BH⁵⁺ at a bond length of 3, lowest π state: a two-sided bound from Temple's inequality, and the terms that raise the lower bound

An electron moves around two fixed nuclei on the z axis: A, of charge 5, at z = −1.5, and B, of charge 1, at z = 1.5. The boron nucleus is A, not B. The electron's distances are a from A and b from B. E is the lowest level with angular momentum 1 about the z axis. In atomic units, without the constant Coulomb energy between A and B,
  H = −∇²/2 + V, with V = −5/a − 1/b.
The task is to bound E from both sides, without a basis set. Proved bounds are rounded outwards at each step, starting from unrounded values. The window and the final percentages come from the printed energies, and a number after “at most” is rounded up.

The configurations are |a − b| ≤ 3 ≤ a + b. Let c = (a² + b² − 9)/(2ab), the cosine of the angle between the directions to A and B. The lowest state is unique and has no nodes beyond those that its symmetry forces, so it is χ times a function of a and b, where χ = x + iy. As ∇²χ = 0, ∇²(χf) = χΔf, where Δf = ∇²f + 2∇χ·∇f/χ. Then
  |∇a|² = 1, |∇b|² = 1, ∇a·∇b = c, Δa = 4/a, Δb = 4/b.

Let E₁ be the next level among states of this form, or the start of their continuum if there is none. On these states (H − E)(H − E₁) ≥ 0, as no level lies between. For a trial state with mean ⟨H⟩ < E₁ and variance σ² = ⟨H²⟩ − ⟨H⟩², that gives
  ⟨H⟩ − σ²/(E₁ − ⟨H⟩) ≤ E ≤ ⟨H⟩ (Temple's inequality).
E₁ may be replaced by a proved lower bound that is still above ⟨H⟩, but not by a variational estimate, which is too high. So first bound E₁ from below.

Give the nuclei shares κ₁ and κ₂ of the kinetic energy, with κ₁ + κ₂ = 1. The two parts are hydrogen-like, with levels −25/(2κ₁n²) and −1/(2κ₂n²) for n ≥ 2. At the best split, these add up to −(5/n₁ + 1/n₂)²/2. By Weyl's inequality, n₁ = n₂ = 2 bounds the lowest level, and n₁ = 3, n₂ = 2 the second. This proves E₁ ≥ −169/72 ≥ −2.35.

That argument ignores how much the two nuclei's lowest orbitals overlap. The Birman–Schwinger principle uses it. Let T = (k² − ∇²)/2. The eigenvalues of T⁻¹(1/a) are 1/(kn) for n ≥ 2, and the largest belongs to the Sturmian χ exp(−ka). So in the inner product ⟨f|T|g⟩,
  kT⁻¹(5/a + 1/b) ≤ 2 + (5Π₁ + Π₂)/6,
where Π₁ and Π₂ project on the two nuclei's Sturmians. Their overlap is O = (1 + w + w²/3) exp(−w), with w = 3k, so the second largest eigenvalue of 5Π₁ + Π₂ is Λ = 3 − √(4 + 5O²). At most one level lies below −k²/2 if 2 + Λ/6 ≤ k. Iterate, working from unrounded values and rounding k up:
  k | O | Λ | 2 + Λ/6
  2.17 | 0.0322 | 0.9987 | 2.1665
The condition holds at k = 2.17, which proves E₁ ≥ −2.36.

The better of these is E₁ ≥ −2.35. Now take ψ = χP exp(−S). For any function g,
  H(χg exp(−S)) = χ(Wg + ∇S·∇g − Δg/2) exp(−S), with W = V + ΔS/2 − |∇S|²/2.
The variance is the mean square of Hψ/ψ − ⟨H⟩, the deviation of the local energy. Each round shows how much of it lies in a few regions, but chooses its term by scanning a fixed list of 17 terms for P and 3 for S, with S limited to three terms in all. A constant in a denominator is tried at two values, and the better is used. Terms are ranked by the lower bound that they give. The best term, one of the next four, the one with the lowest ⟨H⟩ and a few drawn at random are shortlisted and optimized more thoroughly, and the best of them is kept. A large variational calculation, which is no part of the proof, is done first to set the regions and the constants, to measure gains and to judge when to stop.
The tables below are only computed. Those of the shortlists use unrounded values, and leave out near-ties with the best. For each state that is kept, P is optimized again after S is rounded, and ⟨H⟩ and σ² are enclosed by quadrature with rigorous error bounds.

Start with S = 2.498a + 0.036b and P = 1. The local energy is
  W = −0.004/a − 0.928/b − 3.12065 − 0.089928c,
so its mean and variance follow from those of its terms, which are shown rounded:
  term | mean | covariances with the terms so far
  1/a | 1.2534415 | 0.5223
  1/b | 0.32618864 | 0.00302, 0.002823
  c | 0.2467483 | −0.0603, −0.01960, 0.1784
Then ⟨H⟩ ≈ −3.4505564 and σ² ≤ 5.90×10⁻⁴. Temple's correction is at most 5.90×10⁻⁴/1.10 ≤ 5.37×10⁻⁴, which proves −3.451094 ≤ E ≤ −3.450556.

Round 1. Of four regions, which may overlap, those with the most variance are:
  region | probability | share of σ² | mean deviation there
  b < 2 | 1% | 40% | −0.15
  a > 1.5 | 13% | 61% | −0.002
  c < −0.4 | 9% | 37% | −0.007
With S = αa + βb, some shortlisted terms for P have these values of ∇S·∇g − Δg/2:
  g = 1/(a + b): 2/(a(a + b)²) + 2/(b(a + b)²) − α(1 + c)/(a + b)² − β(1 + c)/(a + b)² − 2(1 + c)/(a + b)³
  g = (a − b)⁴: −8(a − b)³/a + 8(a − b)³/b + 12(a − b)²(c − 1) + 4α(1 − c)(a − b)³ + 4β(a − b)³(c − 1)
  g = 1/(0.5 + a): 2/(a(0.5 + a)²) − α/(0.5 + a)² − βc/(0.5 + a)² − 1/(0.5 + a)³
With all the parameters optimized again for each shortlisted term:
  term | its coefficient | ⟨H⟩ | σ² | lower bound
  1/(a + b) in P | −0.17 | −3.4506017 | 4.79×10⁻⁴ | −3.451037
  (a − b)² in S | −0.0085 | −3.4507371 | 1.59×10⁻⁴ | −3.450882
  (a − b)⁴ in P | 0.00025 | −3.4506836 | 2.96×10⁻⁴ | −3.450952
  1/(0.5 + a) in P | no gain (meaning under about 1% of what is left to gain)
Keep (a − b)² in S. Rounded, S = 2.456a + 0.079b − 0.0084(a − b)² and P = 1.
Then ⟨H⟩ ≈ −3.4507387 and σ² ≤ 1.58×10⁻⁴. Temple's correction is at most 1.58×10⁻⁴/1.10 ≤ 1.44×10⁻⁴, which proves −3.450883 ≤ E ≤ −3.450738.

Round 2. Of four regions, which may overlap, those with the most variance are:
  region | probability | share of σ² | mean deviation there
  b < 2 | 1% | 18% | −0.031
  a > 1.5 | 13% | 61% | 0.013
  c < −0.4 | 9% | 14% | 0.006
With S = αa + βb + γ(a − b)², some shortlisted terms for P have these values of ∇S·∇g − Δg/2:
  g = (a + b)²: −4(a + b)/a − 4(a + b)/b − 2(1 + c) + 2α(1 + c)(a + b) + 2β(1 + c)(a + b)
  g = ab: −2a/b − 2b/a − c + αb + βa + 2γa(a − b)(c − 1) + 2γb(1 − c)(a − b) + αac + βbc
  g = (a + b)³: −6(a + b)²/a − 6(a + b)²/b − 6(1 + c)(a + b) + 3α(1 + c)(a + b)² + 3β(1 + c)(a + b)²
With all the parameters optimized again for each shortlisted term:
  term | its coefficient | ⟨H⟩ | σ² | lower bound
  (a + b)² in P | −0.0027 | −3.45078454 | 3.88×10⁻⁵ | −3.4508198
  ab in P | −0.011 | −3.45078450 | 3.81×10⁻⁵ | −3.4508191
  (a + b)³ in P | −0.00022 | −3.45078254 | 4.71×10⁻⁵ | −3.4508254
Keep ab in P, although (a + b)² in P gives a lower ⟨H⟩. Rounded, S = 2.435a + 0.06b − 0.006(a − b)² and P = 1 − 0.0108ab.
Then ⟨H⟩ ≈ −3.45078442 and σ² ≤ 3.86×10⁻⁵. Temple's correction is at most 3.86×10⁻⁵/1.10 ≤ 3.51×10⁻⁵, which proves −3.4508196 ≤ E ≤ −3.4507844.

Round 3. Of four regions, which may overlap, those with the most variance are:
  region | probability | share of σ² | mean deviation there
  b < 2 | 1% | 67% | −0.029
  a > 1.5 | 13% | 78% | −0.003
  c < −0.4 | 9% | 32% | 0.001
With S = αa + βb + γ(a − b)², some shortlisted terms for P have these values of ∇S·∇g − Δg/2:
  g = (a − b)⁶: −12(a − b)⁵/a + 12(a − b)⁵/b + 30(a − b)⁴(c − 1) + 6α(1 − c)(a − b)⁵ + 6β(a − b)⁵(c − 1) + 24γ(1 − c)(a − b)⁶
  g = (a − b)⁴: −8(a − b)³/a + 8(a − b)³/b + 12(a − b)²(c − 1) + 4α(1 − c)(a − b)³ + 4β(a − b)³(c − 1) + 16γ(1 − c)(a − b)⁴
  g = b²: −5 + 2βb + 4γb(a − b)(c − 1) + 2αbc
  g = 1/(a + b): 2/(a(a + b)²) + 2/(b(a + b)²) − α(1 + c)/(a + b)² − β(1 + c)/(a + b)² − 2(1 + c)/(a + b)³
With all the parameters optimized again for each shortlisted term:
  term | its coefficient | ⟨H⟩ | σ² | lower bound
  (a − b)⁶ in P | −0.0000073 | −3.45079003 | 2.20×10⁻⁵ | −3.4508100
  (a + b)² in P | 0.016 | −3.45078909 | 2.28×10⁻⁵ | −3.4508098
  (a − b)⁴ in P | −0.00018 | −3.45079178 | 1.64×10⁻⁵ | −3.4508067
  b² in P | 0.00076 | −3.45078405 | 3.83×10⁻⁵ | −3.4508188
  1/(a + b) in P | −0.094 | −3.45078613 | 3.28×10⁻⁵ | −3.4508159
  (a + b)³ in P | 0.00034 | −3.45078592 | 3.12×10⁻⁵ | −3.4508143
Keep (a − b)⁴ in P. Rounded, S = 2.423a + 0.072b − 0.0105(a − b)² and P = 1 − 0.011ab − 0.000172(a − b)⁴.
Then ⟨H⟩ ≈ −3.45079120 and σ² ≤ 1.74×10⁻⁵. Temple's correction is at most 1.74×10⁻⁵/1.10 ≤ 1.59×10⁻⁵, which proves −3.4508072 ≤ E ≤ −3.4507912.

Round 4. Of four regions, which may overlap, those with the most variance are:
  region | probability | share of σ² | mean deviation there
  b < 2 | 1% | 54% | −0.004
  a > 1.5 | 13% | 80% | −0.002
  c < −0.4 | 9% | 26% | 0.0019
With S = αa + βb + γ(a − b)², some shortlisted terms for P have these values of ∇S·∇g − Δg/2:
  g = 1/(0.5 + a): 2/(a(0.5 + a)²) − α/(0.5 + a)² + 2γ(a − b)(c − 1)/(0.5 + a)² − βc/(0.5 + a)² − 1/(0.5 + a)³
With all the parameters optimized again for each shortlisted term:
  term | its coefficient | ⟨H⟩ | σ² | lower bound
  1/(a + b) in P | −0.093 | −3.45079322 | 1.12×10⁻⁵ | −3.4508034
  b² in P | no gain
  1/(0.5 + a) in P | −0.00091 | −3.45079194 | 1.58×10⁻⁵ | −3.4508063
  b(a − b)² in P | no gain
  (a − b)⁶ in P | 0.000014 | −3.45079287 | 1.28×10⁻⁵ | −3.4508045
Keep 1/(a + b) in P. Rounded, S = 2.44a + 0.09b − 0.012(a − b)² and P = 1 − 0.0057ab − 0.000175(a − b)⁴ − 0.1/(a + b).
Then ⟨H⟩ ≈ −3.45079334 and σ² ≤ 1.12×10⁻⁵. Temple's correction is at most 1.12×10⁻⁵/1.10 ≤ 1.02×10⁻⁵, which proves −3.4508036 ≤ E ≤ −3.4507933.
The last table's best bound is within the search's tolerance of the large calculation's E, so stop here.

The window is 1.0×10⁻⁵ wide, at most 3.0×10⁻⁶ of the binding energy below the continuum for this symmetry at 0. The large variational calculation gives E ≈ −3.4507961 and E₁ ≤ −1.76 (computed). So 73% of the window lies below E, and a better bound on E₁ could cut Temple's correction by at most 35%.